An electron in a layer with a magnetic field: local-energy bounds

In effective atomic units, H = −½ d²/dz² + ½(z − 1.5)² acts in the 1D continuum region 0 < z < 3, with ψ = 0 on both walls. A magnetic field B = 1 lies in the plane of the walls, and the momentum along them centres its parabola at z = 1.5. Bound E, the lowest level, from both sides.

Bounds, including intermediate ones, are rounded outwards (lower ones down, upper ones up). Gaps and shortfalls come from the printed numbers.

Since 1.125 − 1.5z + ½z² ≥ 0, and the lowest level without it is at least 0.5483, E ≥ 0.5483.

Put z = 3x and write ψ = f(x). On 0 < x < 1,
  Hf = [−4f″ + (81 − 324x + 324x²)f]/72.
The boundary conditions are f(0) = 0 and f(1) = 0. If f > 0 inside, E lies between the extremes of the local energy e = Hf/f (Barta). For e to stay finite, f needs f″(0) = 0 and f″(1) = 0.

Degree 4 allows:
  f = x(1 − x)(1 + x − x²) = x − 2x³ + x⁴,
  f′ = 1 − 6x² + 4x³,
  f″ = −12x + 12x²,
  72·Hf = 129x − 372x² + 162x³ + 729x⁴ − 972x⁵ + 324x⁶,
  e = (43 − 81x − 27x² + 216x³ − 108x⁴)/(24 + 24x − 24x²).
Expand both polynomials in x^j(1 − x)^(4 − j):
j | numerator | denominator | ratio
0 | 43 | 24 | 1.79
1 | 91 | 120 | 0.76
2 | −12 | 192 | −0.06
3 | 91 | 120 | 0.76
4 | 43 | 24 | 1.79
The denominators are positive, so f has no other zero and e is a weighted mean of the ratios. Rows 2 and 0, rounded outwards, prove −0.07 ≤ E ≤ 1.80. Subdivision sharpens that to 0.53 ≤ E ≤ 1.80, with e least near x = 0.50.

Degree 6 allows:
  f = x(1 − x)(1 + x + 3x² − 8x³ + 4x⁴) = x + 2x³ − 11x⁴ + 12x⁵ − 4x⁶,
  f′ = 1 + 6x² − 44x³ + 60x⁴ − 24x⁵,
  f″ = 12x − 132x² + 240x³ − 120x⁴,
  72·Hf = 33x + 204x² − 474x³ − 1059x⁴ + 5184x⁵ − 7776x⁶ + 5184x⁷ − 1296x⁸,
  e = (11 + 79x − 79x² − 432x³ + 1296x⁴ − 1296x⁵ + 432x⁶)/(24 + 24x + 72x² − 192x³ + 96x⁴).
Expand both polynomials in x^j(1 − x)^(6 − j):
j | numerator | denominator | ratio
0 | 11 | 24 | 0.458
1 | 145 | 168 | 0.863
2 | 481 | 552 | 0.871
3 | 262 | 816 | 0.321
4 | 481 | 552 | 0.871
5 | 145 | 168 | 0.863
6 | 11 | 24 | 0.458
Rows 3 and 2, rounded outwards, prove 0.321 ≤ E ≤ 0.872. Subdivision sharpens that to 0.458 ≤ E ≤ 0.724, with e least at x = 0.

The next level is Δ ≈ 1.82 higher. Polynomials fitted to flatten e about a numerical solution's energy, checked exactly, give:
degree | lower | upper | gap/Δ | seconds
6 | 0.63 | 0.77 | 0.077 | 0.009
8 | 0.681 | 0.699 | 0.0099 | 0.02
10 | 0.6884 | 0.6895 | 6.0e-4 | 0.02
12 | 0.688895 | 0.688968 | 4.0e-5 | 0.02
15 | 0.6889302 | 0.6889333 | 1.7e-6 | 0.02
18 | 0.6889317514 | 0.6889317559 | 2.5e-9 | 0.04

At E ≈ 0.6889 the eigenfunction's series begins x + 1.31x³ − 6.75x⁴ + 4.56x⁵, and f begins x + 2x³ − 11x⁴ + 12x⁵. The printed f of degree 6 has ⟨z⟩ ≈ 1.500, against 1.500 for the eigenfunction (both uncertified). Its bounds are 0.15 Δ apart, while its mean energy is only 3.0e-5 Δ above E (from unrounded values). The comparison bound falls short of the best upper bound by 0.077 Δ (potential's minimum).

The lowest level of H + gz is concave in g, with slope ⟨z⟩. Local-energy bounds put it above 0.703916 at g = 0.01, above 0.673916 at g = −0.01 and below 0.688932 at g = 0. The two chords give 1.4984 ≤ ⟨z⟩ ≤ 1.5016.